A particle in a wavy disc with the harmonics 2 and 6

A hard wall follows (1.25ρ cos t, ρ sin t), with ρ = 1 − 0.15 cos 2t + 0.05 cos 6t. Bound the lowest eigenvalue λ of the continuum −∇² inside.

Bounds, including those on the sums u and v, are rounded outwards (lower ones down, upper ones up). Percentages come from the printed bounds.

The area is 1.265625π, so Faber–Krahn gives λ ≥ 4.569. In polar coordinates, these two sums solve −∇²ψ = k²ψ exactly, for k = 2.14 and 2.18:

u = J₀(2.14r) − 0.1 J₂(2.14r) cos 2θ − 0.42 J₄(2.14r) cos 4θ + 16 J₆(2.14r) cos 6θ + 330 J₈(2.14r) cos 8θ + 12000 J₁₀(2.14r) cos 10θ + 210000 J₁₂(2.14r) cos 12θ
v = J₀(2.18r) − 0.12 J₂(2.18r) cos 2θ − 0.45 J₄(2.18r) cos 4θ + 14 J₆(2.18r) cos 6θ + 270 J₈(2.18r) cos 8θ + 9400 J₁₀(2.18r) cos 10θ + 150000 J₁₂(2.18r) cos 12θ

Along the part of the wall that symmetry doesn't repeat, with each term rounded to three decimals and left out if that gives zero:

t | r, θ | u on the wall | v on the wall
0° | 1.125, 0.0° | −0.001 − 0.043 − 0.027 + 0.055 + 0.031 + 0.019 + 0.004 = 0.038 | −0.024 − 0.053 − 0.031 + 0.053 + 0.029 + 0.017 + 0.003 = −0.006
7.5° | 1.110, 6.0° | 0.016 − 0.042 − 0.024 + 0.041 + 0.018 + 0.008 + 0.001 = 0.018 | −0.007 − 0.051 − 0.027 + 0.040 + 0.017 + 0.008 + 0.001 = −0.019
15° | 1.074, 12.1° | 0.056 − 0.038 − 0.015 + 0.013 − 0.003 − 0.006 − 0.002 = 0.005 | 0.033 − 0.046 − 0.018 + 0.012 − 0.002 − 0.006 − 0.002 = −0.029
22.5° | 1.045, 18.3° | 0.091 − 0.032 − 0.006 − 0.012 − 0.014 − 0.009 − 0.001 = 0.017 | 0.068 − 0.039 − 0.007 − 0.012 − 0.014 − 0.008 − 0.001 = −0.013
30° | 1.043, 24.8° | 0.092 − 0.026 + 0.003 − 0.031 − 0.016 − 0.003 + 0.001 = 0.020 | 0.069 − 0.032 + 0.004 − 0.030 − 0.015 − 0.003 + 0.001 = −0.006
37.5° | 1.077, 31.5° | 0.053 − 0.019 + 0.014 − 0.042 − 0.007 + 0.009 + 0.002 = 0.010 | 0.030 − 0.023 + 0.016 − 0.041 − 0.006 + 0.008 + 0.002 = −0.014
45° | 1.132, 38.7° | −0.009 − 0.010 + 0.025 − 0.035 + 0.020 + 0.018 − 0.001 = 0.008 | −0.032 − 0.012 + 0.029 − 0.034 + 0.019 + 0.016 − 0.001 = −0.015
52.5° | 1.181, 46.2° | −0.062 + 0.002 + 0.032 + 0.009 + 0.044 − 0.006 − 0.006 = 0.013 | −0.085 + 0.002 + 0.036 + 0.009 + 0.041 − 0.006 − 0.006 = −0.009
60° | 1.202, 54.2° | −0.083 + 0.014 + 0.027 + 0.065 + 0.014 − 0.035 + 0.003 = 0.005 | −0.106 + 0.017 + 0.031 + 0.063 + 0.014 − 0.033 + 0.002 = −0.012
67.5° | 1.188, 62.6° | −0.069 + 0.026 + 0.011 + 0.071 − 0.036 − 0.002 + 0.006 = 0.007 | −0.091 + 0.032 + 0.012 + 0.069 − 0.034 − 0.002 + 0.005 = −0.009
75° | 1.151, 71.5° | −0.030 + 0.035 − 0.008 + 0.022 − 0.031 + 0.023 − 0.004 = 0.007 | −0.053 + 0.043 − 0.009 + 0.022 − 0.029 + 0.022 − 0.003 = −0.007
82.5° | 1.115, 80.7° | 0.010 + 0.041 − 0.021 − 0.029 + 0.008 + 0.001 − 0.001 = 0.009 | −0.013 + 0.050 − 0.024 − 0.028 + 0.007 + 0.001 − 0.001 = −0.008
90° | 1.100, 90.0° | 0.027 + 0.042 − 0.025 − 0.048 + 0.026 − 0.015 + 0.003 = 0.010 | 0.004 + 0.052 − 0.029 − 0.047 + 0.024 − 0.014 + 0.002 = −0.008

A fine grid with a bound on the second derivative proves u ≥ 0.0047 and v ≤ −0.0055 on the whole wall. As v(0) = 1, a nodal domain of v lies inside, so λ ≤ 2.18² = 4.7524. If u were negative somewhere inside, that nodal domain would have the level 2.14², and so by Faber–Krahn an area of at least 1.262π. For r ≤ 0.1, |Jₘ(x)| ≤ (x/2)ᵐ/m! gives u ≥ J₀(0.214) − 0.001 > 0. The remaining area 1.255625π is too small. So u is positive, and by Barta λ ≥ 2.14² = 4.5796. Linear programs for the coefficients, which must leave a margin for the gaps in the grid, give:

highest order | lower | upper | gap/upper | time
0 | 4.00 | 5.36 | 25% | 0.1 s
2 | 4.12 | 5.12 | 20% | 0.3 s
4 | 4.23 | 4.97 | 15% | 0.3 s
8 | 4.53 | 4.80 | 5.6% | 0.4 s
14 | 4.624 | 4.701 | 1.6% | 0.6 s
22 | 4.653 | 4.672 | 0.41% | 0.9 s
34 | 4.6593 | 4.6654 | 0.13% | 1.3 s

The best lower bound, 4.6593, beats Faber–Krahn by 2.0%.